A bulk donor with spin–orbit coupling along one axis, in a Zeeman field

In effective atomic units, H = ½p² + σ_yp_z − ½σ_z − 1/r, with Pauli matrices σ. Enclose E, the lowest level with L_z = m = 1 and even parity under z → −z combined with σ_z, in the 3D continuum.

Bounds, including intermediate ones, are rounded outwards (lower ones down, upper ones up). Gaps and percentages come from the printed numbers.

Without the attraction, H₀ has the lowest band ½p² − √(p_z² + 0.5²). At its minimum the spin makes an angle with the field whose cosine is 0.5, and the energy is E₀ = −1²/2 − 0.5²/2 = −0.625.

Absorbing the coupling into a matrix gauge field costs at most 1/2, so the diamagnetic inequality at m = 1 gives E ≥ −0.125 − 0.5 − 0.5 = −1.125. Giving 0.17p² to the attraction puts its lowest level in this sector, n = 2, at −0.125/0.34. Then the band of H₀ − 0.17p² starts at −1²/1.32 − 0.66·0.5²/2 ≥ −0.8401. Together, E ≥ −1.2078. From above, the trial function r e^(−λr) with nℓ, spin = 2p, ↑ has ⟨H⟩ = 0.5λ² − 0.5λ − 0.5, and λ = 0.5 gives E ≤ −0.625.

To prove E ≥ ε, show that H − ε has no negative eigenvalue. For a share t of the kinetic energy, write H − ε = [t(p² + λ²)/2 − 1/r] + W. The bracket is diagonal in the Sturmians, which are Coulomb functions with the common exponent λ and ⟨1/r⟩ = 1. Its entries are tλn − 1, with n = radial nodes + ℓ + 1, so only the first few are negative. If W ≥ 0, then W ≥ WP(PWP)⁻¹PW for any projector P (Aronszajn), and with P on a few Sturmians that leaves a finite matrix. For one function φ, with w = ⟨s, Wφ⟩ on each Sturmian s, the determinant changes sign, so that one negative eigenvalue is lifted, if ⟨φ, Wφ⟩ + Σw²/(tλn − 1) < 0. Sturmians left out of a table have w = 0.

Take t = 0.3, λ = 1.3 and ε = −1.06. Then the band of H₀ − 0.15p² starts at −1²/1.4 − 0.7·0.5²/2 = −449/560. That is at least ε + tλ²/2 = −0.8065, so W ≥ 0. For the single Sturmian φ with nℓ, spin = 2p, ↑,
  Wφ = [1.82/r + 0.215 + σ_yp_z − ½σ_z]φ.
The table has each operator's element between s and φ at λ = 1. By scaling, w is their sum with the weights 0.215/1.3 ≈ 0.16538, 1 and −0.5/1.3 ≈ −0.38462, plus 1.82 for s = φ.
s (nℓ, spin) | overlap | σ_yp_z | σ_z | w | tλn − 1 | w²/(tλn − 1)
2p, ↑ | 2 | 0 | 2 | 1.382 | −0.22 | −8.681
3p, ↑ | −1 | 0 | −1 | 0.2192 | 0.17 | 0.2826
3d, ↓ | 0 | −1 | 0 | −1.000 | 0.17 | 5.882
The last column and ⟨φ, Wφ⟩ = 1.382 add up to −1.1 < 0. That lifts the bracket's only negative entry, so E ≥ −1.06.

Now P takes all Sturmians with n ≤ N. The upper bound is Rayleigh–Ritz's in the same shells, with its own λ, and both are checked in interval arithmetic.
N | functions | λ | t | lower | upper | gap/binding | seconds, given λ
2 | 1 | 1.4 | 0.28 | −1.06 | −0.62 | 3.1 | 0.009
3 | 3 | 1.2 | 0.24 | −0.93 | −0.680 | 1.8 | 0.009
4 | 6 | 1.2 | 0.21 | −0.89 | −0.715 | 1.2 | 0.009
6 | 15 | 1.2 | 0.154 | −0.810 | −0.751 | 0.42 | 0.01
8 | 28 | 1.2 | 0.13 | −0.780 | −0.7626 | 0.12 | 0.01
11 | 55 | 1 | 0.147 | −0.76728 | −0.76617 | 0.0078 | 0.02
15 | 105 | 1 | 0.147 | −0.766636 | −0.766604 | 2.3e-4 | 0.03
21 | 210 | 1 | 0.147 | −0.76661989 | −0.76661977 | 8.5e-7 | 0.1
The binding energy obeys 0.14161977 ≤ E₀ − E ≤ 0.14161989, and relative gaps use its lower end. The earlier lower bounds fall short of the best upper one by 253% (diamagnetic inequality), 312% (shared kinetic energy) and 207% (one-function projection).

Perturbation theory from −1/8 adds −0.5 at first order, and −0.5 (ℓ = 2) at second order. Its total, −1.125, is below the best lower bound by 253% of the binding energy.

Keeping only the lowest angular momenta, at N = 15 and the same λ, with t searched afresh:
max ℓ | its weight in ψ at N = 21 (uncertified) | lower | upper
1 | 0.3234 | −1.09 | −0.62
2 | 0.1092 | −0.93 | −0.680
3 | 0.3050 | −0.89 | −0.715
4 | 0.0726 | −0.826 | −0.738
5 | 0.1182 | −0.809 | −0.751

The best Ritz function's moments (uncertified), with the first trial's in brackets, are ⟨1/r⟩ ≈ 0.300 (0.250), ⟨r⟩ ≈ 4.26 (5.00), ⟨σ_yp_z⟩ ≈ −0.660 (0) and ⟨σ_z⟩ ≈ 0.573 (1.00).

Varying the Zeeman field:
Zeeman field | E₀ | binding at least | at most
0 | −0.5 | 0.12499 | 0.12501
0.25 | −0.53125 | 0.12937 | 0.12938
0.5 | −0.625 | 0.14161 | 0.14162
1 | −1 | 0.16657 | 0.16658
2 | −2 | 0.14052 | 0.14053
So the binding energy isn't monotonic in it.

The sector's lowest level of H + gσ_z is concave in g, and its slope is the mean ⟨σ_z⟩. So the chords between lower bounds at ±g and E ≤ −0.76661977 enclose that mean.
g | lower at g | lower at −g | mean ≥ | ≤
0.1 | −0.71537809 | −0.82983999 | 0.51 | 0.64
0.01 | −0.76095224 | −0.77240837 | 0.566 | 0.579
0.002 | −0.76547670 | −0.76776793 | 0.5715 | 0.5741